Do 6fσ and 6gσ cross in FHe¹⁰⁺?

An electron in ℝ³ has H = −½Δ − 9/r_A − 2/r_B in atomic units, with A and B fixed R apart. In ξ = (r_A+r_B)/R and η = (r_B−r_A)/R, the level 6fσ has axial angular momentum m = 0, 2 nodes in ξ and 3 nodes in η, and 6gσ has m = 0, one node in ξ and 4 nodes in η (the names are those of the united atom). Are their energies E(R) ever equal?

Bounds are rounded outwards (lower ones down, upper ones up). The column "apart by at least" and the percentage come from the printed bounds.

6fσ starts from charge 11's 6f as −121/72 − 0.06402R². 3sσ, 4pσ, 5dσ and 6fσ never cross, so at large R they end at −9/2 (n = 3 on A), −81/32 (n = 4 on A), −81/50 (n = 5 on A) and −9/8 (n = 6 on A), 6fσ with parabolic numbers n₁ = 2, n₂ = 3. There it is about −9/8 − 2/R − 2/R².
6gσ starts from charge 11's 6g as −121/72 − 0.02910R². 2sσ, 3pσ, 4dσ, 5fσ and 6gσ never cross, so at large R they end at −81/8 (n = 2 on A), −9/2 (n = 3 on A), −81/32 (n = 4 on A), −81/50 (n = 5 on A) and −9/8 (n = 6 on A), 6gσ with parabolic numbers n₁ = 1, n₂ = 4. There it is about −9/8 − 2/R − 6/R².
These series put 6fσ lower at small R and 6gσ lower at large R.

With E = −2p²/R², 2r_Ar_B(H−E) is the sum of X = −∂(ξ²−1)∂ + p²(ξ²−1) − 11Rξ on ξ > 1 and Y = −∂(1−η²)∂ + p²(1−η²) − 7Rη on |η| < 1. 6fσ pairs X's third eigenvalue α with Y's fourth β, and 6gσ the second with the fifth. As α + β grows with p and vanishes at the level, a level is above a trial energy exactly when its α + β > 0 there. On Laguerre and Legendre series, X and Y are diagonal plus a sum of squares. Dropping the squares beyond a cut gives exact floors under α and β, and zeroing the coefficients beyond it gives ceilings.
At R = 1.5 and p = 1.43, 6fσ has α ≤ −14.8 and β ≤ 14.3, so α + β ≤ −0.5; 6gσ has α ≥ −21.1 and β ≥ 21.7, so α + β ≥ 0.6. So 6fσ < −2(1.43/1.5)² < 6gσ.
At R = 2.5 and p = 2.45, 6fσ has α ≥ −17 and β ≥ 18, so α + β ≥ 1; 6gσ has α ≤ −25.5 and β ≤ 24.9, so α + β ≤ −0.6. So 6gσ < −2(2.45/2.5)² < 6fσ.
Hence they cross between 1.5 and 2.5. At 2.5, cuts at N Laguerre and L Legendre terms give:
N | L | 6gσ | 6fσ | apart by at least | time
4 | 6 | [−2.17, −1.83] | [−1.92, −1.74] | overlap | 6 ms
5 | 8 | [−2.014, −1.982] | [−1.825, −1.819] | 0.157 | 6 ms
5 | 10 | [−1.987, −1.985] | [−1.821, −1.819] | 0.164 | 6 ms

Bisecting [1.5, 2.5], with cuts that enclose each level to 1/30 of their difference before rounding:
R | 6fσ | 6gσ | lower | N, L (each the larger of the two levels')
2 | [−1.879, −1.878] | [−1.869, −1.868] | 6fσ | 6, 10
2.2 | [−1.860, −1.858] | [−1.921, −1.919] | 6gσ | 5, 9
2.1 | [−1.870, −1.869] | [−1.894, −1.893] | 6gσ | 6, 10
2.05 | [−1.8745, −1.8743] | [−1.8810, −1.8809] | 6gσ | 6, 10
2.02 | [−1.8771, −1.8769] | [−1.8734, −1.8733] | 6fσ | 6, 10
2.04 | [−1.8754, −1.8752] | [−1.8785, −1.8784] | 6gσ | 6, 10
2.03 | [−1.87612, −1.87611] | [−1.87587, −1.87586] | 6fσ | 6, 11
2.035 | [−1.8757, −1.8756] | [−1.8772, −1.8771] | 6gσ | 6, 10
A crossing lies in [2.03, 2.035], a range of 0.25%. The product RE falls as R grows, by the virial theorem, so the energy there is between 2.035×(−1.8757)/2.03 ≥ −1.8804 and 2.03×(−1.8761)/2.035 ≤ −1.8714, using long cuts for 6fσ's floor at 2.035 and its ceiling at 2.03.

There, uncertified, 6fσ has kinetic energy 1.70, ⟨ξ⟩ = 2.15 and ⟨η⟩ = −0.35 in its eigenfunctions of X and Y, and 6gσ has 2.39, 2.02 and −0.19, so the slopes differ by 0.69/2.03 ≈ 0.34. Both have m = 0, yet the non-crossing rule fails, because α is a further conserved quantity: about −16.2 for 6fσ and −23.2 for 6gσ.

Since RE falls, on a stretch [x, y] the difference 6fσ − 6gσ is at least (y × 6fσ's floor at y − x × 6gσ's ceiling at x)/y:
on [3.8, 5], (3.8×2.03 − 5×1.53)/5 ≥ 0.0128;
on [3.14, 3.8], (3.14×2.04 − 3.8×1.65)/3.8 ≥ 0.0356;
on [2.77, 3.14], (2.77×2.02 − 3.14×1.73)/3.14 ≥ 0.0519;
on [2.54, 2.77], (2.54×1.99 − 2.77×1.79)/2.77 ≥ 0.0347;
on [2.5, 2.54], (2.5×1.98 − 2.54×1.82)/2.54 ≥ 0.128.
That excludes a crossing from 2.5 to 5.